A one-dimensional cluster A₃B₂ with contact forces

The real line holds three bosons A of mass 1 and two bosons B of mass 5. H = Σpᵢ²/2mᵢ + Σgᵢⱼδ(xᵢ − xⱼ) over ten pairs (ħ = 1), where g(AA) = 1, g(AB) = −4 and g(BB) = −1. Is A₃B₂ stable, and where is the bottom E of its spectrum?

Decimal bounds, including those on the margin of stability, are rounded outwards (lower ones down, upper ones up). Percentages come from the printed bounds.

A pair of reduced mass μ has the cusp exp(−κ|x|), with κ = −μg: κ(AA) = −1 × 1/2 = −1/2, κ(AB) = 4 × 5/6 = 10/3 and κ(BB) = 1 × 5/2 = 5/2. So AB is bound at −½ × 10/3 × 4 = −20/3 and B₂ is bound at −½ × 5/2 × 1 = −5/4.

Hall–Post: the internal kinetic energy is the sum of the pairs' relative ones with weights (mᵢ + mⱼ)/13, and each weight divides that pair's energy. Dropping the AA repulsion leaves E ≥ −6 × (20/3)/(6/13) − (5/4)/(10/13) = −2119/24 ≥ −88.2917.

Barta: E is at least the least Hψ/ψ of any positive ψ. The product ψ of the ten cusps cancels every δ, and decays in each gap at the rate a = Σκ of the pairs spanning it. With vᵢ = −∂ᵢ ln ψ/mᵢ, the six orderings up to reflection have
ordering | a | v | Hψ/ψ = −Σ½mv² | probability, rounded to sum to 1
AAABB | 17/3, 37/3, 20, 25/2 | −17/3, −20/3, −23/3, 3/2, 5/2 | −289/18 − 200/9 − 529/18 − 45/8 − 125/8 = −1067/12 | 0.0916
AABAB | 17/3, 37/3, 23/2, 25/2 | −17/3, −20/3, 1/6, −1, 5/2 | −289/18 − 200/9 − 5/72 − 1/2 − 125/8 = −1961/36 | 0.1592
AABBA | 17/3, 37/3, 23/2, 17/3 | −17/3, −20/3, 1/6, 7/6, 17/3 | −289/18 − 200/9 − 5/72 − 245/72 − 289/18 = −2081/36 | 0.3513
ABAAB | 17/3, 23/2, 23/2, 25/2 | −17/3, −7/6, 0, −1, 5/2 | −289/18 − 245/72 − 1/2 − 125/8 = −427/12 | 0.1708
ABABA | 17/3, 23/2, 23/2, 17/3 | −17/3, −7/6, 0, 7/6, 17/3 | −289/18 − 245/72 − 245/72 − 289/18 = −467/12 | 0.1884
BAAAB | 25/2, 23/2, 23/2, 25/2 | −5/2, 1, 0, −1, 5/2 | −125/8 − 1/2 − 1/2 − 125/8 = −129/4 | 0.0387
The least value, in AAABB, proves E ≥ −1067/12 ≥ −88.9167. The probabilities go as 1/Πa, halved for ABABA and BAAAB with no separate mirror image, and averaging with their unrounded values gives E ≤ −51.7806.

The v need not be a gradient. Squaring ∂ᵢ + mᵢvᵢ proves E ≥ −max Σ½mv² whenever the separation speeds of two neighbours, before and after their exchange, add up to at least −2g: −2 for AA, 8 for AB and 2 for BB. The optimum rounds to this, with v reversed and negated in mirror images.
ordering | v | Σ½mv²
AAABB | −4.15, −5.15, −6.15, 1.05, 2.05 | 54.04625
AABAB | −5.06, −6.06, −0.73, 0.07, 2.94 | 54.1073
AABBA | −5.18, −6.18, 0.02, 1.02, 6.15 | 54.02565
ABAAB | −5.83, −2.09, 0.58, −0.42, 3.22 | 54.0921
ABABA | −6.16, −1.8, 0, 1.8, 6.16 | 54.1456
BAAAB | −3.26, 1, 0, −1, 3.26 | 54.138
In AABBA, for instance, AA has 2 × (−1) = −2, AB has 6.2 + 1.8 = 8 with ABABA, BB has 2 × 1 = 2 and BA has 5.13 + 2.87 = 8 with AABAB. Hence E ≥ −54.1456.

For an upper bound, let the rate in a gap depend freely on the two groups that it separates: a = 5.6 for A–A₂B₂, 13.6 for B–A₃B, 11.7 for A₂–AB₂, 13.1 for AB–A₂B and 18.1 for B₂–A₃.
ordering | probability | v | Σ½mv² | contacts Σga
AAABB | 0.1146 | −5.6, −6.1, −6.4, 0.9, 2.72 | 75.29 | 5.6 + 11.7 − 72.4 − 13.6 = −68.7
AABAB | 0.1584 | −5.6, −6.1, −0.28, −0.5, 2.72 | 53.10 | 5.6 − 46.8 − 52.4 − 54.4 = −148
AABBA | 0.3846 | −5.6, −6.1, −0.28, 1.5, 5.6 | 55.79 | 5.6 − 46.8 − 13.1 − 22.4 = −76.7
ABAAB | 0.1415 | −5.6, −1.5, 0, −0.5, 2.72 | 39.93 | −22.4 − 52.4 + 13.1 − 54.4 = −116.1
ABABA | 0.1718 | −5.6, −1.5, 0, 1.5, 5.6 | 42.61 | −22.4 − 52.4 − 52.4 − 22.4 = −149.6
BAAAB | 0.0291 | −2.72, 0.5, 0, −0.5, 2.72 | 37.24 | −54.4 + 13.1 + 13.1 − 54.4 = −82.6
The unrounded entries give E ≤ −52.7931, and sums of 3, 8 and 24 such functions, with identical particles told apart and then symmetrized, give −52.9379, −53.2181 and −53.2913 (6.7 s).

Against E ≤ −53.2913, relative gaps are 66% for Hall–Post, 67% for Barta and 1.5% for the unrounded v, whose bound is −54.0700 (20 ms). Dropping the AA repulsion lowers that to −62.206. Uncertified, the optimum's multipliers (and the trial state) give probability 0.395 (0.380) to AABBA, 0.166 (0.169) to AABAB and 0.148 (0.165) to ABABA, the trial state's three likeliest orderings, while ⟨δ⟩ is 2.47 (2.53) for AA, 4.56 (4.49) for AB and 6.06 (6.42) for BB.

The same bound on the fragments gives thresholds of at least −38.1222 for A + A₂B₂, at least −20.3514 for A₂ + AB₂, at least −18.6038 for AB + A₂B, at least −16.0000 for B + A₃B and −5/4 for B₂ + A₃. So A₃B₂ is stable, by at least 15.1691, or about 28% of |E|.